Is Seidl's plan optimal for two particles with a Lorentzian repulsion?

On a continuous line, the unit cells from x = 0 to 13 have constant densities ρ = A 0.05, B 0.05, C 0.05, D 0.05, E 0.05, F 0.1, G 0.1, H 0.15, J 0.2, K 0.3, L 0.4, M 0.3, P 0.2. Pairs at distance d repel with w = 64/(d² + 64). V is the least mean repulsion of any plan, a joint distribution of the 2 positions with density ρ.

Bounds on V are rounded outwards (lower ones down, upper ones up), and percentages come from the printed numbers. Numbers after “at least” are rounded down, and those after “within” up, as is the constant κ.

With ∫xρ = 17.65 and ∫x²ρ ≈ 174.47, the mean d² of a pair is at most 2(174.47 − 311.52/2) ≈ 37.4, which would need a fixed centre of mass. As w is falling and convex in d², V ≥ 0.631.

The running totals of ρ are 0.05, 0.1, 0.15, 0.2, 0.25, 0.35, 0.45, 0.6, 0.8, 1.1, 1.5, 1.8, 2. Seidl's plan puts particles where they reach t and t + 1, for t uniform in (0, 1), moving linearly through
t | positions | repulsion, at the unrounded positions
0 | 0, 9.67 | 0.406
0.05 | 1, 9.83 | 0.451
0.1 | 2, 10 | 0.500
0.15 | 3, 10.13 | 0.558
0.2 | 4, 10.25 | 0.621
0.25 | 5, 10.38 | 0.689
0.35 | 6, 10.63 | 0.749
0.45 | 7, 10.88 | 0.810
0.5 | 7.33, 11 | 0.826
0.6 | 8, 11.33 | 0.852
0.8 | 9, 12 | 0.877
1 | 9.67, 13 | 0.852
Integrating over t gives V ≤ 0.7542790. The plan would be optimal if w were convex in d, but w is concave below d ≈ 4.62. The tangent at d = 8 stays under w down to 0, and using it on that stretch makes w convex and gives V ≥ 0.7118160. The two differ because neighbours come within 3.00.

A plan on cell centres becomes a continuous one, with the same distances, when all particles slide together across their cells. This one gives V ≤ 0.7432:
probability | cells | d | repulsion, rounded
0.05 | AL | 10 | 0.3902
0.05 | BL | 9 | 0.4414
0.05 | CL | 8 | 0.5000
0.05 | DM | 8 | 0.5000
0.05 | EM | 7 | 0.5664
0.1 | FM | 6 | 0.6400
0.05 | GM | 5 | 0.7191
0.05 | GP | 6 | 0.6400
0.15 | HP | 5 | 0.7191
0.15 | JL | 2 | 0.9412
0.05 | JM | 3 | 0.8767
0.1 | KK | 0 | 1.0000
0.1 | KL | 1 | 0.9846

For a lower bound, take any plan and round each coordinate up or down at random, independently and without bias, to a mesh of spacing h. That adds a variance of h²/6 on average, so if w″ ≤ κ the repulsion rises by at most κh²/6 for each pair. Here w″ peaks at d² = 64, and κ = 0.00782 suffices. Whatever the plan, each cell's weight goes equally to its ends, giving node occupations m. So for any potential u on the nodes, the rounded plan costs at least the mesh bound, Σmu + min(repulsion − Σu), minimized over all their configurations. For h = 1, with an optimal u rounded:
x = 0, 1, 2, 3, 4, 5, 6, 7, 8, 9, 10, 11, 12, 13: m = 0.025, 0.05, 0.05, 0.05, 0.05, 0.075, 0.1, 0.125, 0.175, 0.25, 0.35, 0.35, 0.25, 0.1; u = 0, 0.0443, 0.0954, 0.1541, 0.2204, 0.2941, 0.3708, 0.4499, 0.5308, 0.5952, 0.6106, 0.5672, 0.4905, 0.4096
Rounded down, Σmu is 0.95859 and the minimum is −0.2213, with particles at 3 and 11.

Finer meshes, with upper bounds from sliding plans across cells of side h (the best of which stands for V in gap/V), give
h | nodes | mesh bound | κh²/6, rounded up | V ≥ | V ≤ | gap/V | time
1 | 14 | 0.7372 | 0.0014 | 0.7358 | 0.7432 | 1.0% | 0.01 s
1/2 | 27 | 0.73912 | 0.00033 | 0.73879 | 0.74065 | 0.25% | <0.01 s
1/4 | 53 | 0.73956 | 0.00009 | 0.73947 | 0.73993 | 0.062% | 0.02 s
1/8 | 105 | 0.739686 | 0.000021 | 0.739665 | 0.739775 | 0.015% | 0.03 s
1/16 | 209 | 0.7397139 | 0.0000051 | 0.7397088 | 0.7397364 | 0.0037% | 0.08 s
1/32 | 417 | 0.7397211 | 0.0000013 | 0.7397198 | 0.7397268 | 0.00095% | 0.2 s

In the finest mesh plan, particles can coincide, and the centre of mass has variance 1.9, against 3.1 in Seidl's. A particle's mean distance to its nearest neighbour, by its cell, is (uncertified)
cell | A | B | C | D | E | F | G | H | J | K | L | M | P
Seidl's plan | 9.25 | 8.42 | 7.56 | 6.69 | 5.81 | 5.00 | 4.25 | 3.59 | 3.17 | 5.06 | 5.29 | 3.28 | 3.17
mesh plan | 9.94 | 9.10 | 8.29 | 7.50 | 6.75 | 6.07 | 5.43 | 5.02 | 2.53 | 0.54 | 4.75 | 5.60 | 5.03

The best of these bounds are 0.7397198 ≤ V ≤ 0.7397268, so Seidl's plan is too high by at least 1.9%. Changing the range in w = s/(d² + s), and taking the better of the mesh h = 1/16 and the bounds from Seidl's plan:
s | V ≥ | V ≤ | Seidl's plan | which is
6.25 | 0.2750 | 0.2751 | 0.2751 | optimal, as the tangent at d = 2.5 leaves w unchanged at all its distances
25 | 0.56929 | 0.56934 | 0.57149 | too high by at least 0.37%
169 | 0.8625 | 0.8626 | 0.8814 | too high by at least 2.1%
576 | 0.94849 | 0.94850 | 0.95981 | too high by at least 1.1%